11 repelling beads joined by 10 springs into a tree

Classical beads a to k move in three dimensions. Each of the springs ab, bc, cd, cf, ch, ci, cj, ck, de, fg has the energy r²/2, and each of the 55 pairs of beads adds 1/r, r being their distance. Springs can cross. Enclose the lowest energy E₀.

Bounds are rounded outwards (lower ones down, upper ones up), the best c down, and energies in other dimensions up. Unless stated otherwise, gaps come from the printed bounds.

For any w > 0, 1/r ≥ m(w) − wr²/2 with m = (3/2)w^(1/3), and equality at w = 1/r³. Giving each pair a weight w leaves Σ m(w) plus a quadratic form in the positions, with the matrix Ω = L − L(w), where L is the springs' graph Laplacian and L(w) that of the weights. So Ω ⪰ 0 proves E₀ ≥ Σ m(w).

Equal weights. The degrees are 1, 2, 7, 2, 1, 2, 1, 1, 1, 1, 1, and det(λ − L) = λ(λ − 1)³(λ² − 3λ + 1)²(λ³ − 11λ² + 25λ − 11). Its lowest nonzero root, 0.382, must cover the eigenvalue 11w of L(w), so w = 0.03472 (rounded down) and E₀ ≥ 26.91.

Paths. There are 10, 24, 18, 3 pairs at graph distances D = 1, 2, 3, 4. Try w = c/D³. By Cauchy–Schwarz a pair's r² is at most D times the sum of r² along a shortest path, so it loads each spring there by c/D², shared equally among such paths. The loads, divided by c, are
bc cd cf: 1 + 7/4 + 8/9 + 2/16 = 3.7639
ch ci cj ck: 1 + 6/4 + 3/9 = 2.8333
ab de fg: 1 + 1/4 + 6/9 + 2/16 = 2.0417
Loads up to 1 keep Ω ⪰ 0, so c ≈ 0.2657. The unrounded c gives m ≈ 0.9643, 0.4822, 0.3214, 0.2411 and E₀ ≥ 27.72. Testing Ω directly allows c = 0.3883, for 31.46.

Free weights. E is convex in the Gram matrix of the beads, so its minimum in 10 dimensions is easy to find, and its unrounded distances give the best w, here rounded down.
pairs | D | r | w | m | r in 3D
ab de fg | 1 | 1.243 | 0.52 | 1.2062 | 1.25
bc cd cf | 1 | 1.759 | 0.183 | 0.8516 | 1.81
ch ci cj ck | 1 | 1.442 | 0.333 | 1.0397 | 1.37–1.44
ac ce cg | 2 | 3.002 | 0.0369 | 0.4994 | 3.06
bd bf df | 2 | 2.837 | 0.0437 | 0.5283 | 3.04
bh bi bj bk dh di dj dk fh fi fj fk | 2 | 2.423 | 0.0703 | 0.6191 | 1.98–3.16
hi hj hk ij ik jk | 2 | 2.181 | 0.0963 | 0.6875 | 1.87–2.56
ad af be bg dg ef | 3 | 3.916 | 0.0166 | 0.3826 | 4.14
ah ai aj ak eh ei ej ek gh gi gj gk | 3 | 3.500 | 0.0233 | 0.4284 | 3.03–4.39
ae ag eg | 4 | 4.860 | 0.00871 | 0.3086 | 5.14
Ω has the diagonal 0.299, 0.895, 5.008, 0.895, 0.299, 0.895, 0.299, 0.097, 0.097, 0.097, 0.097, and exact elimination finds only the positive pivots 0.299, 0.125, 0.422, 0.487, 0.002, 0.104, 0.0007, 0.0008, 0.0007, 0.0005. So E₀ ≥ 33.33. Weights of 14 digits (0.01 s) give 33.34, and with the best of 150 descents in 3D,
33.34 ≤ E₀ ≤ 33.91.

Relative to the upper bound, the gap is 21% with equal weights, 18% with paths, 7.2% with the best c and 1.7% with free weights. The relaxed optimum spans 6 dimensions (numerically), with Σx² = 15.8, 15.8, 5.03, 2.38, 2.38, 2.38 along its principal axes. The trial has Σx² = 19.6, 19.6, 6.47. Of the gap, from unrounded values, 0.1% is the quadratic form Ω, and the tangents lose 99.9%, led by the rows of bh (53.8%), ah (23.6%) and hi (18.3%). The best energies found in 1D (43.44) and in 2D (35.08) obey the same bound.